O(4) quantum rotors on the dimerized chain

Each site of the infinite dimerized chain (odd and even bonds alternate) has a unit vector n with 4 components, whose squared angular momentum L² has levels l(l + 2). A site has 1 odd bond and 1 even bond.
H = ½ Σ L_i² − 4 Σ_odd n_i·n_j − 8 Σ_even n_i·n_j.
Bound the ground-state energy per site, e.

Bounds are rounded outwards (lower ones down, upper ones up). Gaps come from the printed bounds.

Write the coupling as −6n·γn, where the matrix γ has 1/3 on odd bonds and 2/3 on even bonds. Then −1 ≤ γ ≤ 1, and dropping L² gives e ≥ −6. Next give each bond the share |γ_ij| of its ends' kinetic energy. Its ground state is rotation invariant, and there it is |γ_ij| times the pendulum L² − 12 cos θ, with cos θ = n_i·n_j, which is tridiagonal on the zonal harmonics C_l, since cos θ C_l = ((l + 2)C_(l+1) + l C_(l−1))/(2l + 2). Its off-diagonal entries are negative, so putting any positive numbers in place of the C_l bounds it by the least ratio of a row's value to its C_l. Successive ratios C_l/C_(l−1) = 0.499, 0.33, 0.232, 0.211, 1, 1, … give at least −5.988. The shares add up to ½ per site, so e ≥ −2.994.

Completing a square gives L_i² ≥ div F_i − F_i² for any tangent field F_i. For a matrix B = b(γ), let F_i be the part of (Bn)_i tangent to the sphere, and s = n_i·(Bn)_i. Then L_i² ≥ 3(B_ii − s) + s² − (Bn)_i², and s² − 3s ≥ −9/4. What is left of H is a quadratic form in unit vectors, which its extreme eigenvalue bounds, so
e ≥ (3/2) tr b − 9/8 − ½ max(b² + 12γ),
with the trace taken per site and the maximum over −1 ≤ γ ≤ 1. Closed walks, with steps u = 1/3 and v = 2/3, give tr γ² = u² + v² = 5/9, tr γ⁴ = u⁴ + 4u²v² + v⁴ = 11/27 and tr γ⁶ = u⁶ + 9u⁴v² + 9u²v⁴ + v⁶ = 245/729, while tr γ = tr γ³ = tr γ⁵ = 0.
b = 2.94 − 2.04γ has tr b = 2.94 and b² + 12γ = 8.6436 + 0.0048γ + 4.1616γ² ≤ 12.81, so e ≥ −3.120.
b = 3.41 − 2.09γ − 0.64γ² has tr b ≈ 3.05444 and b² + 12γ = 11.6281 − 2.2538γ + 0.0033γ² + 2.6752γ³ + 0.4096γ⁴ ≤ 12.463, so e ≥ −2.775.
b = 3.51 − 1.71γ − 0.76γ² − 0.47γ³ has tr b ≈ 3.08778 and b² + 12γ = 12.3201 − 0.0042γ − 2.4111γ² − 0.7002γ³ + 2.185γ⁴ + 0.7144γ⁵ + 0.2209γ⁶ ≤ 12.325, so e ≥ −2.656.
The spherical model's b = √(12.02 − 12γ) has tr b ≥ 3.0923 by Gauss quadrature, so e ≥ −2.497.

From above, independent rotors with |ψ|² = exp(κ cos θ) have ⟨cos θ⟩ = m(κ) = I₂(κ)/I₁(κ) and energy (3/8)κm − 6m². At κ = 5.7, m = 0.7511 and e ≤ −1.779. Let h = 12γn. The Jastrow state |ψ|² = exp(½β Σ n·h) has, by parts, the energy ((3/8)β − ½)⟨n·h⟩. Take β = 0.48. Its bonds are independent, so ⟨n·h⟩ = 4m(1.92) + 8m(3.84) ≥ 6.847, and e ≤ −2.191.

The table collects the lower bounds, by the degree of b. Gaps to −2.191 are relative to the best trial state's |e|, 2.191.
method | e ≥ | gap | seconds
single bonds | −2.994 | 37% | –
degree 1 | −3.120 | 42% | 0.006
degree 2 | −2.775 | 27% | 0.009
degree 3 | −2.656 | 21% | 0.02
degree 5 | −2.549 | 16% | 0.03
degree 8 | −2.518 | 15% | 0.08
square root | −2.497 | 14% | 0.2
So −2.497 ≤ e ≤ −2.191. Second-order perturbation theory gives −(1/2 × 16 + 1/2 × 64)/12 ≈ −3.333, below the proved floor. Spin waves give −6 + 3/2 × 3.085 ≈ −1.37, above a trial state.

With the coupling scaled, and the better lower bound's gap relative to the size of the upper bound:
factor | e ≥ (bonds) | e ≥ (square root) | e ≤ | state | gap
1/8 | −0.0909 | −0.0672 | −0.0512 | Jastrow | 31%
1/4 | −0.332 | −0.250 | −0.196 | Jastrow | 28%
1/2 | −1.072 | −0.841 | −0.700 | Jastrow | 20%
2 | −7.48 | −6.59 | −6.01 | Jastrow | 9.7%
4 | −17.33 | −15.88 | −14.95 | Jastrow | 6.2%
16 | −82.03 | −78.62 | −76.55 | Jastrow | 2.7%